Zero-point isotope shift between ²⁰³Tl¹²⁷I and ²⁰⁵Tl¹²⁷I

The ¹Σ⁺ state of ²⁰³Tl¹²⁷I, not rotating, is modelled in cm⁻¹ on the whole line by

H = −0.2612281 d²/dx² + V, V = 20630y² − 1000y³ + 1600y⁴ − 400y⁵, y = 1 − e⁻ˣ < 1.

Here x = 1.1(r − 2.861) for a bond length r in Å, and the reduced mass 78.08399 u gives the kinetic coefficient K = 0.2612281. V was fitted to CCSD(T)/def2-TZVPP energies from 2.63 to 3.24 Å (rms error 0.4 cm⁻¹ about its unrounded minimum) and made to keep a single well outside that range; the rounded numbers define H.

For ²⁰⁵Tl¹²⁷I (reduced mass 78.3785 u) V is the same and K = 0.2602465. With E(K) the lowest eigenvalue, bound Δ = E(0.2612281) − E(0.2602465), and the rms spread of r in ²⁰³Tl¹²⁷I. All claims are about this model, not about experiment.

Bounds, including derived ones and any figure marked "at least", are rounded outwards (lower ones down, upper ones up). Percentages of Δ come from the printed bounds, and ⟨V⟩ is the printed upper bound less the kinetic energy.

Sturm's theorem gives V ≥ 20458y², a Morse curve, so at each K used below

E(K) ≥ √(20458K) − K/4.

This is 73.038 for ²⁰³Tl¹²⁷I and 72.901 for ²⁰⁵Tl¹²⁷I. The state exp(−px − be⁻ˣ) has kinetic energy Kp/2. For ²⁰³Tl¹²⁷I, p = 280.46 and b = 281 give 36.632016 and ⟨V⟩ ≈ 36.725091, so E ≤ 73.357107, with energy variance 0.04085. For ²⁰⁵Tl¹²⁷I, p = 281.16 and b = 281.7 give 36.585453 and ⟨V⟩ ≈ 36.633790, so E ≤ 73.219243, with energy variance 0.03654. From V ≥ 20400y², the next levels are at least 218.4 and 218. Temple's inequality subtracts 0.04085/145.04 and 0.03654/144.78, leaving the lower bounds 73.356824 and 73.218989.

Subtracting gives −0.19 ≤ Δ ≤ 0.46 with the Morse bound, which does not even fix the sign. But H is linear in K, so E(K) is concave, and the slope Δ/0.0009816 lies between those of chords reaching a distance h further out on either side, to fictitious masses. Errors in E are then multiplied by 0.0009816/h, while curvature costs more as h grows. With h = 0.04, the Morse formula gives E(0.3012281) ≥ 78.426 and E(0.2202465) ≥ 67.07, so

(78.426 − 73.357107)/0.04 ≤ Δ/0.0009816 ≤ (73.219243 − 67.07)/0.04, or 0.124 ≤ Δ ≤ 0.151.

The table repeats this with three grades of bound on E, each also calculated at the fictitious masses. The last multiplies the trial state by a sextic in y (5 ms per mass), which gives [73.3570122, 73.3570123] and [73.2191589, 73.2191590] for the two real ones.

Δ from | Morse | Temple | Temple, 7 functions
subtraction | [−0.19, 0.46] | [0.13758, 0.13812] | [0.1378532, 0.1378534]
h = 0.1 | [0.122, 0.158] | [0.126, 0.155] | [0.126, 0.155]
h = 0.04 | [0.124, 0.151] | [0.132, 0.144] | [0.132, 0.144]
h = 0.01 | [0.104, 0.170] | [0.1364, 0.1394] | [0.1364, 0.1394]
h = 0.003 | [0.03, 0.25] | [0.1372, 0.1385] | [0.1373, 0.1384]
h = 0.0005 | [−0.5, 0.8] | [0.1371, 0.1386] | [0.13765, 0.13805]

With the Morse bound, chords at h = 0.04 narrow the width from 472% of Δ to 20%. With Temple's, subtraction (0.39% of Δ) beats the best chords (0.94%, at h = 0.003). With 7 functions, subtraction (0.00015% of Δ) beats the best chords (0.29%, at h = 0.0005). The table's best ends give 0.1378532 ≤ Δ ≤ 0.1378534 cm⁻¹. The harmonic rule √20630·(√0.2612281 − √0.2602465) = 0.1380552 is too high by at least 0.00020; less the Morse term 0.0009816/4 it is 0.1378098, too low by at least 4.3×10⁻⁵.

The slope dE/dK is ⟨−d²/dx²⟩. Chords to K = 0.2612281 ± 0.0003, with 11 functions, put it between 140.264 and 140.346, so Heisenberg's inequality gives Var x ≥ 1/(4·140.346). In the other direction, the sum rule Σₙ(Eₙ − E₀)|x₀ₙ|² = 0.2612281 gives Var x ≤ 0.2612281/(E₁ − E₀). From V ≥ 20400y², E₂ ≥ 363, and Lehmann's method with 10 functions proves E₁ − E₀ ≥ 146.319. Dividing by the scale 1.1 Å⁻¹, the rms spread of r in ²⁰³Tl¹²⁷I lies in [3.8368, 3.8412] pm. A grid solution has 3.8393 pm, with 0.20% of the sum rule beyond n = 1 (both uncertified). The harmonic value 3.83462 pm is too low by at least 0.0021 pm.

Gaps and ratios use the printed bounds unless stated. Intermediate decimals and uncertified values are each rounded from full precision.